Freezing one spin at a time: a lower bound for a C₁₆H₁₂ dianion with three hexagons in the Hubbard model

The neutral parent is C₁₆H₁₂, with the SMILES [CH2]c1ccc2ccc3cccc([CH2])c3c2c1. Its 16 carbons, numbered in that order, have one π orbital each, and the 18 bonds are 1–2–…–13, 14–15–16, 2–16, 5–15, 8–14 and 12–14. The Hamiltonian is H = −t Σ hᵢⱼ + U Σ nᵢ↑nᵢ↓, where hᵢⱼ = Σσ (c†ᵢσ cⱼσ + h.c.) hops along a bond. Here t = 1 and U = 2, so energies are in units of t.

We bound E₀, the lowest energy of this finite lattice model with 18 π electrons, from below using only 16×16 matrices.

Bounds are rounded outwards (lower ones down, upper ones up), unless marked “about”. Gaps and percentages come from the printed numbers.

The Hückel levels are ±2.474, ±2.046, ±1.659, ±1.414, ±1.249, ±0.934, ±0.715 and 0 (twice), so 18 free electrons close a shell below a gap of 0.715. Minimizing the one-body part and the interaction separately gives about −16.98. From above, the best determinant found gives −10.720 and a matrix-product state of bond dimension 200 gives E₀ ≤ −11.697, a correlation energy of 0.977.

Every multiplet has a state with nine electrons of each spin. Write H = H↑ + H↓, where H↑ has the up spins' one-body terms and half of the interaction. The down electrons don't move in H↑ (a Falicov–Kimball model), so its minimum is found by freezing them on nine atoms, raising those by 1, and filling the lowest nine levels. H↓ has the same minimum. There are 11,440 patterns, and all were bounded in interval arithmetic in 1.4 s. These are the lowest eight and the highest two. A bond is cut if just one of its ends holds a frozen electron.

frozen on | equivalent patterns | bonds cut | moving electrons there | energy ≥
{2, 4, 5, 6, 8, 10, 12, 14, 15} | 1 | 12 | 3.63 | −6.4063
{2, 4, 5, 6, 7, 8, 10, 12, 15} | 1 | 13 | 3.64 | −6.4027
{2, 3, 4, 5, 6, 8, 10, 12, 15} | 1 | 13 | 3.65 | −6.3986
{2, 4, 6, 7, 8, 10, 12, 14, 15} | 1 | 13 | 3.66 | −6.3849
{2, 4, 5, 6, 8, 9, 10, 12, 15} | 1 | 13 | 3.65 | −6.3817
{2, 3, 4, 6, 8, 10, 12, 14, 15} | 1 | 13 | 3.67 | −6.3792
{2, 4, 5, 6, 8, 10, 11, 12, 15} | 1 | 13 | 3.65 | −6.3787
{2, 3, 4, 6, 7, 8, 10, 12, 15} | 1 | 14 | 3.69 | −6.3738
{1, 8, 9, 10, 11, 12, 13, 14, 16} | 1 | 5 | not unique | −5.4213
{1, 9, 10, 11, 12, 13, 14, 15, 16} | 1 | 5 | not unique | −5.4149

With {2, 4, 5, 6, 8, 10, 12, 14, 15} frozen, the filled levels are −1.786, −1.536, −1.162, −0.861, −0.683, −0.471, −0.232, 0.134 and 0.191, and the next is 1.410. Before rounding, the filled levels add up to the table's first energy, so E₀ ≥ 2×(−6.4063) = −12.8126. That closes 79% of the distance from −16.98 to the upper bound and leaves 114% of the correlation energy.

Nothing yet makes the frozen and the moving electrons share one density, as the two spins do at Sᶻ = 0 in any multiplet. Adding Σ wᵢ(nᵢ↑ − nᵢ↓) to H↑ and subtracting it from H↓ leaves H unchanged, and keeps the halves mirror images. A moving electron now pays wᵢ and a frozen one −wᵢ. The table gives densities per spin and atom for the pattern above, each rounded on its own, and tuned values of w, with w₁ = 0.

atom | frozen | moving | trial state | w
1 | 0 | 0.86 | 0.65 | 0
2 | 1 | 0.36 | 0.54 | −0.2
3 | 0 | 0.72 | 0.54 | −0.16
4 | 1 | 0.34 | 0.53 | −0.16
5 | 1 | 0.53 | 0.56 | −0.16
6 | 1 | 0.36 | 0.53 | −0.17
7 | 0 | 0.72 | 0.55 | −0.14
8 | 1 | 0.39 | 0.53 | −0.19
9 | 0 | 0.73 | 0.59 | −0.11
10 | 1 | 0.33 | 0.53 | −0.18
11 | 0 | 0.74 | 0.58 | −0.13
12 | 1 | 0.37 | 0.55 | −0.2
13 | 0 | 0.85 | 0.65 | −0.01
14 | 1 | 0.54 | 0.56 | −0.15
15 | 1 | 0.40 | 0.53 | −0.19
16 | 0 | 0.75 | 0.60 | −0.1

lowest patterns now | bonds cut | filled levels' sum ≥ | Σw over the pattern | energy ≥
{2, 3, 5, 7, 8, 10, 13, 14, 16} | 13 | −7.2870 | −1.29 | −5.9970
{1, 2, 4, 6, 8, 9, 11, 13, 15} | 15 | −7.1567 | −1.16 | −5.9967
{2, 3, 4, 5, 7, 10, 13, 14, 16} | 12 | −7.2558 | −1.26 | −5.9958
{1, 2, 4, 6, 8, 10, 11, 13, 15} | 15 | −7.2253 | −1.23 | −5.9953
{2, 3, 4, 5, 7, 9, 11, 14, 16} | 13 | −7.3052 | −1.31 | −5.9952
{2, 3, 5, 7, 9, 11, 12, 14, 16} | 14 | −7.3445 | −1.35 | −5.9945

So E₀ ≥ 2×(−5.9970) = −11.9940, and the gap shrinks by 73%, to 30% of the correlation energy. For other U and electron numbers N the same steps give:

U | N | a lowest pattern at w = 0 | bonds cut | E₀ ≥ | with tuned w | E₀ ≤ (determinant)
−4 | 18 | {1, 3, 5, 7, 9, 11, 13, 14, 16} | 18 | −47.624 | −47.046 | −44.280
0.5 | 18 | {2, 4, 5, 6, 7, 8, 10, 12, 15} | 13 | −18.753 | −18.495 | −18.402
4 | 18 | {2, 4, 5, 6, 8, 10, 12, 14, 15} | 12 | −6.230 | −5.172 | −1.893
8 | 18 | {2, 4, 5, 6, 8, 10, 12, 14, 15} | 12 | 4.512 | 5.559 | 9.513
16 | 18 | {2, 4, 5, 6, 8, 10, 12, 14, 15} | 12 | 22.605 | 23.339 | 27.116
2 | 16 | {2, 4, 6, 9, 11, 13, 14, 15} | 16 | −15.026 | −15.026 | −13.520
2 | 20 | {2, 5, 6, 7, 8, 9, 10, 12, 14, 15} | 8 | −8.996 | −8.175 | −6.908